Cutting a C₁₃H₁₃ anion with one hexagon into fragments: lower bounds in the Hubbard model

The neutral parent is C₁₃H₁₃, with the SMILES [CH2]C(=C)C=CC=C1C=CC(=C)C=C1. Its 13 carbons, numbered in that order, have one π orbital each, and the 13 bonds are 1–2–3, 4–5–…–11, 12–13, 2–4, 7–13 and 10–12. The Hamiltonian is H = −t Σ hᵢⱼ + U Σ nᵢ↑nᵢ↓, where hᵢⱼ = Σσ (c†ᵢσ cⱼσ + h.c.) hops along a bond. Here t = 1 and U = 4, so energies are in units of t.

We bound E₀, the lowest energy of this finite lattice model with 14 π electrons, using interacting pieces of at most six atoms.

Bounds are rounded outwards (lower ones down, upper ones up). Gaps and percentages come from the printed numbers.

From above, the best determinant found, with Sᶻ = 1, gives −2.877 and a matrix-product state of bond dimension 200 gives E₀ ≤ −4.493, with a hopping energy of −12.7. For a lower bound, put xᵢ = nᵢ − 1 and qᵢ = xᵢ²/2. Since Σxᵢ = 1, the on-site terms equal 4Σqᵢ + 2, and any multiple μ(Σxᵢ − 1) can be subtracted. If H is cut into pieces, E₀ is at least the sum of their lowest eigenvalues, each taken over all electron numbers N and spins S (Anderson's bound).

Start with the bonds. Each term is shared equally among those of the 13 pieces that contain it. Here μ = 2.4, which leaves a constant of 4.4. Like pieces share a row.

piece | how many | N, S | energy ≥
−h₁₂ + 4q₁ + (4/3)q₂ − 2.4x₁ − 0.8x₂ | 3 | 3, 1/2 | −1.276
−h₂₄ + (4/3)q₂ + 2q₄ − 0.8x₂ − 1.2x₄ | 6 | 2, 0 | −1.350
−h₄₅ + 2(q₄ + q₅) − 1.2(x₄ + x₅) | 4 | 2, 0 | −1.237

So E₀ ≥ 4.4 − 3×1.276 − 6×1.350 − 4×1.237 = −12.476. The pieces' ground states disagree: ⟨q₂⟩ is 0.158 in {2, 4} but 0.217 in {2, 3} (the symmetry-averaged trial state has 0.132). Moving a little of a term to the piece where it contributes the higher energy raises the sum.

The next table tunes the shares, then adds a free-electron piece that spans the whole graph (its minimum is −Σ|one-electron levels|), and then lets overlapping pieces trade terms Sᵢ·Sⱼ, xᵢxⱼ and longer hops that cancel in the sum. Each entry has its own tuned μ. A piece that lies inside a larger one is dropped. A linking piece is a bond that those rings miss, with its neighbours if that makes at most six.

pieces | how many | atoms in each | equal | tuned | free piece | trades | gap/hopping energy | seconds
bonds | 13 | 2 | −12.38 | −12.34 | −9.12 | −9.12 | 36% | 2.1
stars (an atom and its neighbours) | 10 | 3–4 | −6.66 | −5.89 | −5.89 | −5.84 | 11% | 3.2
connected triples | 16 | 3 | −7.64 | −7.09 | −6.98 | −6.75 | 18% | 4.3
hexagons with linking pieces | 6 | 4–6 | −6.27 | −5.26 | −5.26 | −5.19 | 5.5% | 11
connected sets of four | 19 | 4 | −7.13 | −5.62 | −5.62 | −5.47 | 7.7% | 6.0
bonds with all their neighbours | 10 | 4–5 | −6.45 | −5.33 | −5.33 | −5.20 | 5.6% | 7.7

For the hexagons with linking pieces, the three steps remove 57%, 0% and 4% of the equal shares' gap.

Here is a whole certificate on the hexagons with linking pieces, with the shares from the column “tuned” rounded. Here μ = 1.1, which leaves a constant of 3.1. One piece is left with no terms. A piece's slack is its mean in the trial state less its bound.

piece | copies | N, S | energy ≥ | slack
−(h₁₂ + h₂₃ + h₂₄) − 0.5h₄₅ + 4(q₁ + q₂ + q₃) + 3q₄ + 0.9q₅ − 1.1(x₁ + x₂ + x₃) − 0.8x₄ − 0.4x₅ | 1 | 5, 1/2 | −2.050 | 0.094
−0.5h₄₅ − 0.8h₅₆ − 0.4h₆₇ + q₄ + 2.8q₅ + 2.4q₆ + 0.5q₇ − 0.3x₄ − 0.6(x₅ + x₆) − 0.2x₇ | 1 | 4, 0 | −1.210 | 0.173
−0.2h₅₆ − 0.6h₆₇ − 0.3(h₇₈ + h₇,₁₃) + 0.3(q₅ + q₈ + q₁₃) + 1.6q₆ + 2q₇ − 0.1(x₅ + x₈ + x₁₃) − 0.5x₆ − 0.4x₇ | 1 | 6, 0 | −0.958 | 0.172
−0.7(h₇₈ + h₇,₁₃) − (h₈₉ + h₁₂,₁₃) − 0.5(h₉,₁₀ + h₁₀,₁₂) + 1.5q₇ + 3.7(q₈ + q₉ + q₁₂ + q₁₃) + 1.1q₁₀ − 0.5x₇ − (x₈ + x₉ + x₁₂ + x₁₃) − 0.4x₁₀ | 1 | 7, 1/2 | −2.831 | 0.232
−0.5(h₉,₁₀ + h₁₀,₁₂) − h₁₀,₁₁ + 0.3(q₉ + q₁₂) + 2.9q₁₀ + 4q₁₁ − 0.1(x₉ + x₁₂) − 0.7x₁₀ − 1.1x₁₁ | 1 | 4, 1 | −1.348 | 0.133

So E₀ ≥ 3.1 − 2.050 − 1.210 − 0.958 − 2.831 − 1.348 = −5.297. The slacks add up to 0.804, which is this certificate's gap, and 29% of that lies in the piece on {7, 8, 9, 10, 12, 13}. The best entry in the table of all the cuts gives −5.19 ≤ E₀ ≤ −4.493.